Four strictly correlated electrons in a dot of 11 squares

In the continuous plane, the density ρ is constant on unit squares, listed with their lowest corners: A (1,0) 0.2, B (2,0) 0.4, C (3,0) 0.5, D (0,1) 0.2, E (2,1) 0.4, F (3,1) 0.8, G (3,2) 0.4, H (4,2) 0.4, J (2,3) 0.2, K (3,3) 0.3, L (4,3) 0.2. Pairs at distance d repel with w = 1/d. V is the least mean repulsion of any plan, a joint distribution of the 4 positions with density ρ.

Bounds on V are rounded outwards (lower ones down, upper ones up). Gaps come from the printed numbers.

With ∫rρ = (12.6, 7.1) and ∫r²ρ ≈ 61.07, the mean d² of a pair is at most (2/3)(61.07 − 209.17/4) ≈ 5.85, which would need a fixed centre of mass. As w is falling and convex in d², V ≥ 2.480.

A plan on cell centres becomes a continuous one, with the same distances, when all particles slide together across their cells. This one gives V ≤ 3.320:
probability | cells | d² | repulsion, rounded
0.1 | ACFG | 4, 5, 8, 1, 4, 1 | 0.5000 + 0.4472 + 0.3536 + 1.0000 + 0.5000 + 1.0000 = 3.8008
0.1 | ACFK | 4, 5, 13, 1, 9, 4 | 0.5000 + 0.4472 + 0.2774 + 1.0000 + 0.3333 + 0.5000 = 3.0579
0.1 | BDFG | 5, 2, 5, 9, 10, 1 | 0.4472 + 0.7071 + 0.4472 + 0.3333 + 0.3162 + 1.0000 = 3.2510
0.2 | BFHJ | 2, 8, 9, 2, 5, 5 | 0.7071 + 0.3536 + 0.3333 + 0.7071 + 0.4472 + 0.4472 = 2.9955
0.1 | BFHK | 2, 8, 10, 2, 4, 2 | 0.7071 + 0.3536 + 0.3162 + 0.7071 + 0.5000 + 0.7071 = 3.2911
0.1 | CEFK | 2, 1, 9, 1, 5, 4 | 0.7071 + 1.0000 + 0.3333 + 1.0000 + 0.4472 + 0.5000 = 3.9876
0.2 | CEGL | 2, 4, 10, 2, 8, 2 | 0.7071 + 0.5000 + 0.3162 + 0.7071 + 0.3536 + 0.7071 = 3.2911
0.1 | DEFH | 4, 9, 17, 1, 5, 2 | 0.5000 + 0.3333 + 0.2425 + 1.0000 + 0.4472 + 0.7071 = 3.2301

For a lower bound, take any plan and round each coordinate up or down at random, independently and without bias, to a mesh of spacing h. That adds a variance of h²/6 on average, so if w″ ≤ κ the repulsion rises by at most κh²/6 for each pair and axis, or 2κh² in all. Lowering 1/d to (3c² − d²)/(2c³) for d < c makes κ = 2/c³. Whatever the plan, each cell's weight goes equally to its corners, giving node occupations m. So for any potential u on the nodes, the rounded plan costs at least the mesh bound, Σmu + min(repulsion − Σu), minimized over all their configurations. For h = 1 and c = 2.2, with an optimal u rounded:
y = 0, x = 1, 2, 3, 4: m = 0.05, 0.15, 0.225, 0.125; u = 0.16, 0.408, 0.543, 0.454
y = 1, x = 0, 1, 2, 3, 4: m = 0.05, 0.1, 0.25, 0.525, 0.325; u = 0.015, 0.294, 0.642, 0.837, 0.748
y = 2, x = 0, 1, 2, 3, 4, 5: m = 0.05, 0.05, 0.1, 0.4, 0.4, 0.1; u = 0, 0.257, 0.642, 0.884, 0.825, 0.481
y = 3, x = 2, 3, 4, 5: m = 0.05, 0.225, 0.325, 0.15; u = 0.412, 0.659, 0.63, 0.383
y = 4, x = 2, 3, 4, 5: m = 0.05, 0.125, 0.125, 0.05; u = 0.133, 0.294, 0.299, 0.142
Rounded down, Σmu is 2.449 and the minimum is 0.1464, with particles at (3, 0), (1, 2), (4, 2) and (4, 3).

Finer meshes, with upper bounds from sliding plans across cells of side h (the best of which stands for V in gap/V), give
h | nodes | c | mesh bound | 2κh², rounded up | V ≥ | V ≤ | gap/V | time
1 | 23 | 2.2 | 2.595 | 0.376 | 2.219 | 3.320 | 36% | 0.05 s
1/2 | 67 | 1.8 | 2.824 | 0.172 | 2.652 | 3.070 | 14% | 0.9 s
1/3 | 133 | 1.6 | 2.910 | 0.109 | 2.801 | 3.030 | 7.6% | 10 s

Averages over the finest plan (uncertified):
one electron in | the others' centre | nearest neighbour
A, around (1.5, 0.5) | (3.7, 2.0) | 1.9
B, around (2.5, 0.5) | (3.3, 2.2) | 1.4
C, around (3.5, 0.5) | (3.1, 2.2) | 1.4
D, around (0.5, 1.5) | (3.5, 1.7) | 2.5
E, around (2.5, 1.5) | (3.4, 1.8) | 1.4
F, around (3.5, 1.5) | (3.0, 1.9) | 1.4
G, around (3.5, 2.5) | (3.0, 1.5) | 1.5
H, around (4.5, 2.5) | (2.7, 1.5) | 1.6
J, around (2.5, 3.5) | (3.4, 1.4) | 2.0
K, around (3.5, 3.5) | (3.1, 1.2) | 1.8
L, around (4.5, 3.5) | (3.0, 1.3) | 1.8